Glauber dynamics of the Ising model with mixed couplings on the breathing kagome lattice

Every site of the breathing kagome lattice (each site has 2 up-triangle bonds and 2 down-triangle bonds) has a spin + or −. A configuration's weight has a factor 3/2 per up-triangle bond with equal spins and 1/2 per down-triangle bond with equal spins. At rate 1 each site is redrawn given the rest. Bound the generator's least nonzero decay rate Δ, for all large periodic systems whose sides are multiples of 6 cells.

All bounds and ranges are rounded outwards (lower limits down, upper ones up). The percentage width comes from the printed bounds.

Dobrushin's bound. A one-site difference between two coupled copies heals at rate 1. It spreads to a neighbour no faster than its influence, the total variation by which it changes that neighbour's law. So Δ ≥ 1 − Σ influence. Throughout, outside neighbours are treated as independent, even if shared or adjacent, which only adds cases. A site's law, as one neighbour (the partner) changes, with one row for each value of its odds:
other neighbours | odds +:− without the partner | P(+) if the partner is +, − | influence
up-triangle bond:
up-triangle +, down-triangle ++ | 3:8 | 9/25, 1/5 | 4/25
up-triangle +, down-triangle +− | 3:2 | 9/13, 1/2 | 5/26
up-triangle +, down-triangle −− | 6:1 | 9/10, 4/5 | 1/10
up-triangle −, down-triangle ++ | 1:6 | 1/5, 1/10 | 1/10
up-triangle −, down-triangle +− | 2:3 | 1/2, 4/13 | 5/26
up-triangle −, down-triangle −− | 8:3 | 4/5, 16/25 | 4/25
down-triangle bond:
up-triangle ++, down-triangle + | 9:8 | 9/25, 9/13 | 108/325
up-triangle ++, down-triangle − | 9:2 | 9/13, 9/10 | 27/130
up-triangle +−, down-triangle + | 1:2 | 1/5, 1/2 | 3/10
up-triangle +−, down-triangle − | 2:1 | 1/2, 4/5 | 3/10
up-triangle −−, down-triangle + | 2:9 | 1/10, 4/13 | 27/130
up-triangle −−, down-triangle − | 8:9 | 4/13, 16/25 | 108/325
Here 1 − (2·5/26 + 2·108/325) is about −0.049, so it fails.

Pairs. Minus the generator is a sum H of projectors hₓ = 1 − (conditional average over site x), which commute unless adjacent, so H² ≥ H + Σ{h,h′} over bonds. Also {h,h′} ≥ −c(h + h′), with c the two sites' maximal correlation given the rest. The largest distinct values:
bond | their odds without each other | joint weights | c²
up-triangle | 3:2, 3:2 | [[9,4], [4,4]] | 20²/(13·8·13·8) = 25/676
down-triangle | 9:8, 9:8 | [[81,144], [144,64]] | 15552²/(225·208·225·208) = 11664/105625
So the largest c on each bond equals the largest influence, and this gains nothing on Dobrushin.

The coefficient of h may depend on the other sites, which h leaves alone. An exact check shows {h,h′} + ah + a′h′ ≥ 0 with these a, listed by the site's odds without its partner, for partner +, −:
down-triangle bond: 9:8 → 0.309, 0.36; 9:2 → 0.185, 0.366; 1:2 → 0.343, 0.284; 2:1 → 0.284, 0.343; 2:9 → 0.366, 0.185; 8:9 → 0.36, 0.309
up-triangle bond: 3:8 → 0.163, 0.159; 6:1 → 0.106, 0.1; 8:3 → 0.159, 0.163; 3:2 → 0.2, 0.189; 1:6 → 0.1, 0.106; 2:3 → 0.189, 0.2
Over its bonds, a site's a add up, for example, to 2·0.309 + 2·0.163 = 0.944 amid up-triangle ++, down-triangle ++; 0.36 + 0.185 + 2·0.2 = 0.945 amid up-triangle ++, down-triangle +−; 2·0.343 + 0.159 + 0.1 = 0.945 amid up-triangle +−, down-triangle ++; 0.284 + 0.284 + 0.189 + 0.189 = 0.946 amid up-triangle +−, down-triangle +−; 2·0.343 + 0.1 + 0.159 = 0.945 amid up-triangle +−, down-triangle −−; 0.185 + 0.36 + 2·0.2 = 0.945 amid up-triangle −−, down-triangle +−; 2·0.309 + 2·0.163 = 0.944 amid up-triangle −−, down-triangle −−. The largest possible sum is 0.946, so Δ ≥ 0.054.

Clusters. A semidefinite program shares the products in H² among the bonds and the connected sets of k sites, so that each set's Σb{h,h′} + Σah is ≥ 0 for every boundary. Then Δ ≥ 1 − Σa, summed over the sets that contain a site.
k | shapes | boundary cases | Δ ≥ (each a constant) | Δ ≥ (each a depends on the neighbours) | unknowns in the latter | seconds
2 | 2 | 42 | fails (≈ −0.049) | 0.0574 | 24 | 0.03
3 | 3 | 206 | 0.318 | 0.356 | 87 | 0.3
4 | 4 | 786 | 0.335 | 0.363 | 168 | 7
Without the positive products of non-neighbours, k = 4 gives 0.359.

Upper bound. Δ ≤ ⟨H²⟩/⟨H⟩ for any test function. Take Σεₓuₓ, with u = 1, −1 on +, − and ε having phases in multiples of π/3 whose differences have mean cosine 1 on up-triangle bonds and −1/2 on down-triangle bonds (averaging over the pattern's symmetric images gives every such bond that mean). With dₓ = hₓuₓ, the ratio is 1 + 2Σ_bonds Re(ε*ε′)⟨dd′⟩/Σ_sites |ε|²⟨d²⟩. Each average lies between its extremes over all boundary conditions of a surrounding patch:
patch | ⟨d²⟩ | ⟨dd′⟩ up-triangle | ⟨dd′⟩ down-triangle | Δ ≤
7 sites (0.01 s) | 0.718 to 0.818 | −0.14 to −0.112 | 0.197 to 0.235 | 0.486
10 sites (0.02 s) | 0.749 to 0.811 | −0.139 to −0.12 | 0.201 to 0.232 | 0.457
14 sites (0.03 s) | 0.768 to 0.801 | −0.137 to −0.125 | 0.209 to 0.226 | 0.427
20 sites (1 s) | 0.78 to 0.796 | −0.135 to −0.129 | 0.215 to 0.221 | 0.406
Per cell, the last is 1 + (−6·0.129 − 3·0.215)/(3·0.796). So 0.363 ≤ Δ ≤ 0.406, a width of 11% of the upper bound.